Exactly solvable pieces for the spin-1 Heisenberg model on the ruby lattice with the short diagonals of its hexagons, J = (1/2, 1, −2/3)

Spins 1 sit on the infinite ruby lattice with the short diagonals of its hexagons. Its 2D cell has six sites (A1 to A6), and A2(1,0) is A2 shifted by (1,0) cells. Each cell's 18 bonds form three symmetry classes:
class 1, J₁ = 1/2: A1–A2(1,0), A1–A4(1,−1), A2–A4(0,−1), A3–A5(0,−1), A3–A6(1,−1), A5–A6(1,0) (making triangles)
class 2, J₂ = 1: A1–A3, A1–A5, A2–A3, A2–A6, A4–A5, A4–A6 (making hexagons)
class 3, J₃ = −2/3: A1–A2, A1–A4, A2–A4, A3–A5, A3–A6, A5–A6 (short diagonals, making triangles)
H = Σ J Sᵢ·Sⱼ counts each bond once, with ħ = 1. Bound the ground-state energy per site, e.

Decimal bounds are rounded outwards (lower ones down, upper ones up). Gaps and percentages come from the printed numbers.

Let cₖ be the mean of ⟨S·S⟩ over class k. The classes have 1, 1 and 1 bonds per site, so e = (1/2)c₁ + c₂ − (2/3)c₃. An operator inequality on a small piece, averaged over its symmetry copies, constrains c₁, c₂ and c₃ in any state. Minimizing e under such constraints gives a lower bound. A piece's sites are numbered as listed, and a sum of spins shares its letter with its quantum number.

Single bonds allow −2 ≤ c₁, c₂, c₃ ≤ 1, so e ≥ −11/3, with the optimum c = (−2, −2, 1).

Stars.
(a) On the three-arm star {A1, A3, A5, A2(1,0)}, K = S₂+S₃+S₄ and T = S₁+K give S₁·K = (1/2)T(T+1) − (1/2)K(K+1) − 1, with minimum −4 at (K, T) = (3, 2) (next −3 at (2, 1), then −2 at (1, 0)). Its bonds 1–4 (class 1) and 1–2, 1–3 (class 2) give c₁ + 2c₂ ≥ −4, which the last optimum's −6 violates.
By c₃ ≤ 1 and (a), e = (2/3)(−c₃) + (1/2)(c₁ + 2c₂) ≥ −2/3 − 2 = −8/3, now at c = (−1, −3/2, 1).

Simplices.
(b) On the triangle {A1, A2(1,0), A4(1,−1)}, T = S₁+S₂+S₃ gives S₁·S₂ + S₁·S₃ + S₂·S₃ = (1/2)T(T+1) − 3, with minimum −3 at T = 0 (next −2 at 1, then 0 at 2). Its three bonds of class 1 give 3c₁ ≥ −3, which the last optimum's −3 just meets.
They gain nothing, as c = (−1, −3/2, 1) still satisfies all 3 inequalities kept for these pieces. The others are 2c₂ + c₃ ≥ −3, from equal weights on the triangle {A1, A2, A3}; and 3c₃ ≥ −3, from equal weights on the triangle {A1, A2, A4}.

Complete multipartite pieces.
(c) On the square {A1, A6(1,0), A5, A2(1,0)} (opposite corners first), K = S₁+S₂, L = S₃+S₄ and T = K+L give K·L = (1/2)T(T+1) − (1/2)L(L+1) − (1/2)K(K+1), with minimum −6 at (K, L, T) = (2, 2, 0) (next −5 at (2, 2, 1)). Its bonds 1–4, 2–3 (class 1) and 1–3, 2–4 (class 2) give 2c₁ + 2c₂ ≥ −6, which the last optimum's −5 satisfies.
They gain nothing, as c = (−1, −3/2, 1) still satisfies both inequalities kept for these pieces. The other is 4c₂ + 4c₃ ≥ −10, from equal weights on the complete bipartite graph of 2 + 4 sites {A1, A6, A2, A3, A4, A5}.

Pieces with weighted inner bonds.
(d) On the 5-site piece {A1, A3, A5, A2(1,0), A4(1,−1)}, K = S₄+S₅, L = S₂+S₃+K and T = S₁+L give 2S₁·L + S₄·S₅ = T(T+1) − L(L+1) + (1/2)K(K+1) − 4, with minimum −9 at (K, L, T) = (1, 3, 2) and (2, 4, 3) (next −8 at (0, 2, 1)). Its bonds 1–4, 1–5, 4–5 (class 1) and 1–2, 1–3 (class 2), counted with their weights, give 5c₁ + 4c₂ ≥ −9, which the last optimum's −11 violates.
The new optimum also rests on a piece of an earlier kind.
(e) On the two-arm star {A1, A3, A5}, K = S₂+S₃ and T = S₁+K give S₁·K = (1/2)T(T+1) − (1/2)K(K+1) − 1, with minimum −3 at (K, T) = (2, 1) (next −2 at (1, 0), then −1 at (1, 1) and (2, 2)). Its two bonds of class 2 give 2c₂ ≥ −3, which the last optimum's −3 just meets.
By c₃ ≤ 1, (e) and (d), e = (2/3)(−c₃) + (3/10)(2c₂) + (1/10)(5c₁ + 4c₂) ≥ −2/3 − 9/10 − 9/10 = −37/15, now at c = (−3/5, −3/2, 1).

Trial states give upper bounds.
Point the spins in a plane, with A1 at 0°, A2 at 0°, A3 at 180°, A4 at 0°, A5 at 180°, A6 at 180°, and turn them by 120° and 240° per cell along the two axes. Then c₁ = cos 120°, c₂ = cos 180° and c₃ = cos 0°, so e ≤ −23/12 < −1.9166.
Put A3, A5 and A6 down and A1, A2 and A4 up, reversing with each step along the second axis. Then 4 of 6, 6 of 6 and 0 of 6 bonds are antiparallel, so c = (−1/3, −1, 1) and e ≤ −11/6 < −1.8333.
On each antiparallel bond of class 2, with i up and j down, now apply exp(−2iθ SˣᵢSʸⱼ), and write s = sin θ, u = cos θ. These gates commute, and a partner of spin S shortens a site's mean spin by u^(2S). Summing 2S over a site's partners gives m = 4. With g = uᵐ⁻¹, a gated bond's ⟨S·S⟩ is multiplied by gᵢgⱼ + s(gᵢ + gⱼ), and any other's by u^(2S) for each partner that its ends don't share:
  c₁ = −(1/3)u⁸
  c₂ = −u⁶ − 2su³
  c₃ = u⁴
At s = 0.18, c ≈ (−0.2922, −1.2486, 0.9362) and e ≤ −2.0188.

Each row keeps the pieces above it, except in the last column. Gaps run from the exact fractions above to the −2.0188 of the gated state, relative to its magnitude.
pieces added | inequalities kept for these pieces (the strongest for each left side) | e ≥ | gap | e ≥ from these and single bonds
single bonds | 6 | −3.6667 | 82% | −3.6667
stars | 16 | −2.6667 | 32% | −2.6667
simplices | 3 | −2.6667 | 32% | −3.1667
complete multipartite pieces | 2 | −2.6667 | 32% | −3.1667
pieces with weighted inner bonds | 130 | −2.4667 | 22% | −2.4667
The last column also rests on:
  4c₂ + c₃ ≥ −5, from weights 2 (1–2, 1–3) and 1 (2–3) on the triangle {A1, A3, A5}
  for simplices, e = c₂ + (2/3)(−c₃) + (1/6)(3c₁) ≥ −2 − 2/3 − 1/2 = −19/6
  for complete multipartite pieces, e = (1/2)c₂ + (2/3)(−c₃) + (1/4)(2c₁ + 2c₂) ≥ −1 − 2/3 − 3/2 = −19/6
  for pieces with weighted inner bonds, e = (49/60)(−c₃) + (3/20)(4c₂ + c₃) + (1/10)(5c₁ + 4c₂) ≥ −49/60 − 3/4 − 9/10 = −37/15
Of the inequalities kept in all rows together, 142 aren't printed above, as no bound in the table needs them.

So −2.4667 ≤ e ≤ −2.0188. The gated state leaves slack 0.0638 in c₃ ≤ 1, 0.5028 in (e) and 2.5446 in (d). Multiplied by 2/3, 3/10 and 1/10, that is 9%, 34% and 57% of the gap of 0.4479. With e ≤ −2.0188, single bonds and the lettered inequalities force −1.000 ≤ c₁ ≤ 0.296; −1.500 ≤ c₂ ≤ −0.852; c₃ ≥ 0.328.